A one-dimensional mixture of four Bose gases and one Fermi gas with contact repulsion

Spinless particles fill an infinite line, with ħ = 1, total density 1 and pair potentials λc δ(x − x′). We bound the ground-state energy per particle, E, at λ = 0.02, 0.1, 1 and 10.

Species | Density | Mass | c with A | c with B | c with C | c with D | c with E
A (boson) | 0.2 | 1 | 8 | 1 | 4 | 3 | 5
B (boson) | 0.1 | 1 | 1 | 2 | 2 | 0 | 2
C (boson) | 0.2 | 1 | 4 | 2 | 2 | 1 | 1
D (boson) | 0.3 | 1 | 3 | 0 | 1 | 8 | 5
E (fermion) | 0.2 | 1 | 5 | 2 | 1 | 5 | –

Bounds on E and e(γ) are rounded outwards (lower ones down, upper ones up). Gaps come from the printed numbers.

A Lieb–Liniger gas of density n, inverse mass μ and coupling g has the energy density μn³e(γ)/2, with γ = g/(μn). Here e rises from γ at weak coupling to π²/3, and is enclosed from its integral equation, at the unrounded γ. The lowest state of any symmetry is bosonic, so this is a lower bound for any set of species that share μ and g. Split H into such pieces, where the μ's of those that hold a species add to at most its 1/mass, and the g's of those that hold a pair to at most its λc. The pieces' energies add to a lower bound. Like fermions never meet, so their coupling counts as ∞.

λ | Piece | n | μ | g | γ | e(γ) ≥ | Energy
0.02 | ACDE | 0.9 | 0.061 | 0.02 | 0.364 | 0.2795 | 0.00621
0.02 | ABC | 0.5 | 0.47 | 0.02 | 0.0851 | 0.07503 | 0.00220
0.02 | ADE | 0.7 | 0.09 | 0.04 | 0.635 | 0.4459 | 0.00688
0.02 | AE | 0.4 | 0.043 | 0.04 | 2.33 | 1.158 | 0.00159
0.02 | BE | 0.3 | 0.013 | 0.02 | 5.13 | 1.789 | 0.00031
0.02 | DE | 0.5 | 0.06 | 0.04 | 1.33 | 0.7923 | 0.00297
0.02 | A | 0.2 | 0.336 | 0.04 | 0.595 | 0.4230 | 0.00057
0.02 | D | 0.3 | 0.789 | 0.06 | 0.253 | 0.2034 | 0.00217
0.02 | E | 0.2 | 0.733 | ∞ | ∞ | 3.289 | 0.00964
So E ≥ 0.0325. Unused coupling: AC 0.04, BC 0.02, BE 0.02.
0.1 | ACDE | 0.9 | 0.19 | 0.1 | 0.585 | 0.4168 | 0.0289
0.1 | ABC | 0.5 | 0.28 | 0.1 | 0.714 | 0.4906 | 0.0086
0.1 | ADE | 0.7 | 0.28 | 0.2 | 1.02 | 0.6490 | 0.0312
0.1 | AE | 0.4 | 0.15 | 0.2 | 3.33 | 1.435 | 0.0069
0.1 | BE | 0.3 | 0.063 | 0.1 | 5.29 | 1.815 | 0.0015
0.1 | DE | 0.5 | 0.21 | 0.2 | 1.90 | 1.016 | 0.0133
0.1 | A | 0.2 | 0.1 | 0.2 | 10.0 | 2.310 | 0.0009
0.1 | D | 0.3 | 0.32 | 0.3 | 3.13 | 1.384 | 0.0060
0.1 | E | 0.2 | 0.107 | ∞ | ∞ | 3.289 | 0.0014
So E ≥ 0.098. Unused coupling: AC 0.2, BC 0.1, BE 0.1.
1 | ACDE | 0.9 | 0.36 | 1 | 3.09 | 1.374 | 0.1803
1 | ABC | 0.5 | 0.21 | 0.68 | 6.48 | 1.980 | 0.0260
1 | ABE | 0.5 | 0.018 | 0.32 | 35.6 | 2.949 | 0.0033
1 | ADE | 0.7 | 0.412 | 2 | 6.93 | 2.034 | 0.1437
1 | BC | 0.3 | 0.43 | 0.32 | 2.48 | 1.205 | 0.0070
1 | DE | 0.5 | 0.205 | 2 | 19.5 | 2.712 | 0.0347
1 | B | 0.1 | 0.342 | 0.68 | 19.9 | 2.721 | 0.0005
1 | D | 0.3 | 0.023 | 3 | 435 | 3.259 | 0.0010
1 | E | 0.2 | 0.005 | ∞ | ∞ | 3.289 | 0.0001
So E ≥ 0.396. Unused coupling: AA 4, AC 2.32, AE 1.68, BC 1, BE 1.68.
10 | ACDE | 0.9 | 1 | 10 | 11.1 | 2.383 | 0.8686
10 | B | 0.1 | 1 | 20 | 200 | 3.225 | 0.0016
So E ≥ 0.870. Unused coupling: AA 70, AB 10, AC 30, AD 20, AE 40, BC 20, BE 20, CC 10, DD 70, DE 40.

From above, a group of species shares one Lieb–Liniger wavefunction, with μ averaged over its particles and g over its pairs. Groups that overlap are independent, and add the mean field λc n n′ for each two of their species. Separate domains divide the line; n is then the density inside one, and its energy is weighted by its share.

λ | Group | Domain (share) | n | μ | g | γ | e(γ) ≤ | Energy
0.02 | AC | 1 (1) | 0.4 | 1 | 0.09 | 0.225 | 0.1830 | 0.00586
0.02 | B | 1 (1) | 0.1 | 1 | 0.04 | 0.400 | 0.3030 | 0.00015
0.02 | D | 1 (1) | 0.3 | 1 | 0.16 | 0.533 | 0.3863 | 0.00522
0.02 | E | 1 (1) | 0.2 | 1 | ∞ | ∞ | 3.290 | 0.01316
Mean field adds 0.01760, so E ≤ 0.0420.
0.1 | AC | 1 (1) | 0.4 | 1 | 0.45 | 1.13 | 0.6990 | 0.0224
0.1 | B | 1 (1) | 0.1 | 1 | 0.2 | 2.00 | 1.051 | 0.0005
0.1 | D | 1 (1) | 0.3 | 1 | 0.8 | 2.67 | 1.261 | 0.0170
0.1 | E | 1 (1) | 0.2 | 1 | ∞ | ∞ | 3.290 | 0.0132
Mean field adds 0.0880, so E ≤ 0.142.
1 | AD | 1 (0.62) | 25/31 | 1 | 5.6 | 6.94 | 2.037 | 0.3312
1 | B | 1 (0.62) | 5/31 | 1 | 2 | 12.4 | 2.456 | 0.0032
1 | C | 2 (0.38) | 10/19 | 1 | 2 | 3.80 | 1.543 | 0.0427
1 | E | 2 (0.38) | 10/19 | 1 | ∞ | ∞ | 3.290 | 0.0911
Mean field adds 0.1375, so E ≤ 0.606.
10 | A | 1 (0.22) | 10/11 | 1 | 80 | 88.0 | 3.146 | 0.2600
10 | B | 2 (0.34) | 5/17 | 1 | 20 | 68.0 | 3.105 | 0.0134
10 | D | 2 (0.34) | 15/17 | 1 | 80 | 90.7 | 3.150 | 0.3679
10 | C | 3 (0.21) | 20/21 | 1 | 20 | 21.0 | 2.748 | 0.2493
10 | E | 4 (0.23) | 20/23 | 1 | ∞ | ∞ | 3.290 | 0.2488
So E ≤ 1.140.

Method | λ = 0.02 | λ = 0.1 | λ = 1 | λ = 10
E ≥, pieces of one species (0.04 s per λ) | 0.0213 | 0.039 | 0.074 | 0.084
E ≥, pieces of up to two species (0.1 s) | 0.0294 | 0.081 | 0.233 | 0.299
E ≥, pieces of up to three species (0.3 s) | 0.0321 | 0.096 | 0.363 | 0.610
E ≥, pieces of up to four species (0.3 s) | 0.0325 | 0.098 | 0.396 | 0.870
E ≥, pieces of up to five species (0.3 s) | 0.0325 | 0.098 | 0.396 | 0.870
E ≤, all independent | 0.0422 | 0.144 | 1.115 | 10.485
E ≤, one group | 1.6450 | 1.645 | 1.645 | 1.645
E ≤, all apart | 0.1102 | 0.288 | 0.934 | 1.517
E ≤, best grouping | 0.0420 | 0.142 | 0.606 | 1.140
best gap/upper bound | 23% | 31% | 35% | 24%